Testing whether energies add for a linear rotor in an axial field

(a) A linear rotor has H = L² + V with V = cos θ − cos³θ, in units of its rotational constant. E₀ is its lowest energy. The ground state has no node, so work among functions of θ alone. Here ∇²ψ = ψ″ + ψ′ cot θ, with weight sin θ. With c = cos θ ∈ [−1, 1], V = c − c³. Let e₁ and e₂ be the corresponding energies with V replaced by V₁ = c and by V₂ = −c³. Prove or refute the claim E₀ ≥ e₁ + e₂.
(b) As in (a), with V = 6 cos θ − cos³θ (which becomes 6c − c³), V₁ = −c³ and V₂ = 6c.

Bounds are rounded outwards (lower ones down, upper ones up). Percentages and bounds on e₁ + e₂ come from the rounded numbers as printed.

(a) Adding the two Hamiltonians counts the kinetic energy twice, so the claim is not automatic. For real W(θ), integrating ‖ψ′ + Wψ‖² by parts gives H = A†A + U, with A = d/dθ + W and U = V + div W − W², where div W = W′ + W cot θ. As A†A ≥ 0, H ≥ inf U, and a number lies under U if the difference can be written with no negative term.

For V₁. Take ψ = 1 − c/2, so that ψ′ = (1/2) sin θ. Averaging over the normalized measure, ⟨cⁿ⁺²⟩/⟨cⁿ⟩ = (n + 1)/(n + 3) and odd moments vanish, so ⟨c²⟩ = 1/3. Then
  norm = ⟨c²/4 − c + 1⟩ = 1/12 + 1 = 13/12
  kinetic = ⟨−c²/4 + 1/4⟩ = −1/12 + 1/4 = 1/6
  potential = ⟨c³/4 − c² + c⟩ = −1/3
and e₁ ≤ (1/6 − 1/3)/(13/12) = −2/13 < −0.15.

For V₂. Take ψ = 1 + c/4, so that ψ′ = −(1/4) sin θ. Averaging over the normalized measure, ⟨cⁿ⁺²⟩/⟨cⁿ⟩ = (n + 1)/(n + 3) and odd moments vanish, so ⟨c²⟩ = 1/3 and ⟨c⁴⟩ = 1/5. Then
  norm = ⟨c²/16 + c/2 + 1⟩ = 1/48 + 1 = 49/48
  kinetic = ⟨−c²/16 + 1/16⟩ = −1/48 + 1/16 = 1/24
  potential = ⟨−c⁵/16 − c⁴/2 − c³⟩ = −1/10
and e₂ ≤ (1/24 − 1/10)/(49/48) = −2/35 < −0.05.

For V. With W = (bc² + a) sin θ, U = b²c⁶ + (2ab − b²)c⁴ + (4b − 1)c³ + (a² − 2ab)c² + (2a − 2b + 1)c − a², and inf U is largest near a = −0.228 and b = 0.255. For W = (c²/4 − 1/4) sin θ,
  div W = c³ − c and W² = −c⁶/16 + 3c⁴/16 − 3c²/16 + 1/16
  U = c⁶/16 − 3c⁴/16 + 3c²/16 − 1/16
  U + 1/16 = c⁶/16 − 3c⁴/16 + 3c²/16 = (3/64)c²(c² − 2)² + c⁶/64 ≥ 0
so E₀ ≥ −1/16 > −0.07.

So e₁ + e₂ ≤ −0.20 < −0.07 ≤ E₀, and the claim is true here. Numerically (uncertified) e₁ ≈ −0.158, e₂ ≈ −0.061 and E₀ ≈ −0.028, so the sum is off by 54% of the zero-point energy (0.357).

(b) For V₁. Take ψ = 1 + c/4, so that ψ′ = −(1/4) sin θ. Averaging over the normalized measure, ⟨cⁿ⁺²⟩/⟨cⁿ⟩ = (n + 1)/(n + 3) and odd moments vanish, so ⟨c²⟩ = 1/3 and ⟨c⁴⟩ = 1/5. Then
  norm = ⟨c²/16 + c/2 + 1⟩ = 1/48 + 1 = 49/48
  kinetic = ⟨−c²/16 + 1/16⟩ = −1/48 + 1/16 = 1/24
  potential = ⟨−c⁵/16 − c⁴/2 − c³⟩ = −1/10
and e₁ ≤ (1/24 − 1/10)/(49/48) = −2/35 < −0.05.

For V₂. Take ψ = 1 − 2c + c², so that ψ′ = (2 − 2c) sin θ. Averaging over the normalized measure, ⟨cⁿ⁺²⟩/⟨cⁿ⟩ = (n + 1)/(n + 3) and odd moments vanish, so ⟨c²⟩ = 1/3 and ⟨c⁴⟩ = 1/5. Then
  norm = ⟨c⁴ − 4c³ + 6c² − 4c + 1⟩ = 1/5 + 2 + 1 = 16/5
  kinetic = ⟨−4c⁴ + 8c³ − 8c + 4⟩ = −4/5 + 4 = 16/5
  potential = ⟨6c⁵ − 24c⁴ + 36c³ − 24c² + 6c⟩ = −24/5 − 8 = −64/5
and e₂ ≤ (16/5 − 64/5)/(16/5) = −3.

For V. With W = a sin θ, U = −c³ + a²c² + (2a + 6)c − a², and inf U is largest near a = −1.25. For W = −(4/3) sin θ,
  div W = −8c/3 and W² = 16/9 − 16c²/9
  U = −c³ + 16c²/9 + 10c/3 − 16/9
  U + 44/15 = −c³ + 16c²/9 + 10c/3 + 52/45 = (c + 2/3)²(11/8 − c) + (125/72)(c + 14/25)² ≥ 0
so E₀ ≥ −44/15 > −2.94.

So e₁ + e₂ ≤ −3.05 < −2.94 ≤ E₀, and the claim is true here. Numerically (uncertified) e₁ ≈ −0.061, e₂ ≈ −3.060 and E₀ ≈ −2.595, so the sum is off by 22% of the zero-point energy (2.41).